Partition function of an Ising spin glass on a 4×4 patch of the triangular lattice

Spins σ = ±1 on sites a to p have H = −ΣJσσ′ over 33 bonds.
J = 1: ef, gh, hl, ij, im, jn, no
J = −1: bf, ej, fg, fj, fk, gl, kl, lp
J = 2: ae, bc, cd, ch, in, jk, jo, ko, mn, op
J = −2: ab, af, bg, cg, dh, ei, gk, kp
Bound ln Z at kT = 4.

Bounds are rounded outwards (lower ones down, upper ones up), and the gaps between them come from the printed numbers.

As a trial state, keep only the tree ab, ae, bg, cd, cg, dh, ei, fj, gk, in, jk, jo, lp, mn, op. Correlations multiply along it, with t₁ = tanh(1/4) = 0.2449 and t₂ = tanh(1/2) = 0.4621, so the other bonds' J⟨σσ⟩ are: af via bgkj, −2t₁t₂⁴; bc via g, 2t₂²; bf via gkj, t₁t₂³; ch via d, −2t₂²; ef via abgkj, t₁t₂⁵; ej via abgk, t₂⁵; fg via jk, −t₁t₂²; fk via j, t₁t₂; gh via cd, t₂³; gl via kjop, −t₁t₂⁴; hl via dcgkjop, t₁t₂⁷; ij via eabgk, t₂⁶; im via n, t₂²; jn via kgbaei, t₂⁷; kl via jop, t₁t₂³; ko via j, 2t₂²; kp via jo, −2t₂³; no via ieabgkj, t₂⁸. Gibbs–Bogoliubov adds (t₁t₂ + 3t₂² − t₁t₂² − t₂³ + 2t₁t₂³ − 3t₁t₂⁴ + t₂⁵ + t₁t₂⁵ + t₂⁶ + t₂⁷ + t₁t₂⁷ + t₂⁸)/T to 16 ln 2 + 13 ln cosh(1/2) + 2 ln cosh(1/4), so ln Z ≥ 12.879. Retuning the tree's correlations gives 13.030, with bg moving most, to −0.72.

If a random tree contains each bond with probability ρ, then H is the mean of tree models with couplings J/ρ, and convexity bounds ln Z from above. With the three trees
ae, af, bf, ch, dh, ei, fg, gh, gl, im, in, jk, jo, kp, no
ae, bg, cd, cg, ei, ej, fj, fk, gk, hl, jn, ko, lp, mn, op
ab, af, bc, bg, cd, ch, ef, gk, ij, in, jk, kl, kp, mn, op
equally likely, ln Z ≤ 16 ln 2 + 2 ln cosh(3/2) + 13 ln cosh(3/4) ≤ 16.159. Weighting all spanning trees by Π|J| makes ρ = |J| times the effective resistance: it runs from about 0.29 on fk to about 0.73 on mn. The unrounded values give 16.058.

Any n sites can hold Σρ ≤ n − 1, and within that limit the best ρ evens out |J|/ρ. Taking the densest part each time, and then contracting it, gives the bonds among a, b, c, d, e, f, g, h, i, j, k, l, n, o, p, with Σ|J| = 48 for 14 tree bonds; then im, mn, with Σ|J| = 3 for one tree bond. So ln Z ≤ 16 ln 2 + 14 ln cosh(6/7) + ln cosh(3/4) ≤ 15.963, whatever the signs.

Splitting Z by the relative signs of some spins merges them into one, which feels the sum of their fields. Each line bounds one branch's ln Z with its own best ρ, after any constant ΣJσσ′/T among the merged spins.
k = p: field −f − 2g + 2j − 2l + 4o; −1/2 + 15 ln 2 + 2 ln cosh(1) + 11 ln cosh(19/22) + ln cosh(3/4) ≤ 14.6983
k = −p: field −f − 2g + 2j; 1/2 + 15 ln 2 + 4 ln cosh(13/16) + 5 ln cosh(4/5) + 4 ln cosh(3/4) + ln cosh(1/2) ≤ 14.7006
k = p = g: field −2b − 2c − 2f + h + 2j − 3l + 4o; −1 + 14 ln 2 + 2 ln cosh(1) + 8 ln cosh(29/32) + 2 ln cosh(7/8) + ln cosh(3/4) ≤ 13.429
k = p = −g: field 2b + 2c − h + 2j − l + 4o; 14 ln 2 + 2 ln cosh(1) + 9 ln cosh(5/6) + ln cosh(3/4) + ln cosh(1/2) ≤ 13.769
k = −p = g: field −2b − 2c − 2f + h + 2j − l; 14 ln 2 + 8 ln cosh(27/32) + 4 ln cosh(3/4) + ln cosh(1/2) ≤ 13.420
k = −p = −g: field 2b + 2c − h + 2j + l; 1 + 14 ln 2 + 4 ln cosh(13/16) + 8 ln cosh(3/4) + ln cosh(1/2) ≤ 14.087
The table sums Z over these branches and those of further splits, giving each its own retuned tree for the lower bound. The spins are picked greedily for the upper bound, in an untimed search. Gaps are relative to ln Z − 16 ln 2, which by enumeration is 2.582.
spins merged | ln Z ≥ | ln Z ≤ | gap | time
kp | 13.166 | 15.393 | 86% | 0.2 s
kpg | 13.265 | 15.102 | 71% | 0.3 s
kpgc | 13.362 | 14.746 | 54% | 0.5 s
kpgch | 13.416 | 14.488 | 42% | 0.9 s
kpgchf | 13.496 | 14.415 | 36% | 2 s
kpgchfa | 13.573 | 13.993 | 16% | 3 s
kpgchfaj | 13.601 | 13.848 | 9.6% | 4 s

Of 18 rings of 3 bonds, 10 are frustrated; of 21 rings of 4 bonds, aejf, bcgf, bchg, fgkj and jkpo are frustrated. Enumeration gives the levels −35 (×2), −33 (×10), −31 (×26), −29 (×32), … and ln Z = 13.672. Bethe's choice ρ = 1 gives 13.716. At other temperatures, without branching, ln Z is bounded as follows.
T | tree ≥ | exact | reweighted ≤
16 | 11.20 | 11.26 | 11.43
8 | 11.55 | 11.75 | 12.41
2 | 19.73 | 20.17 | 26.69
1 | 36.14 | 36.37 | 51.72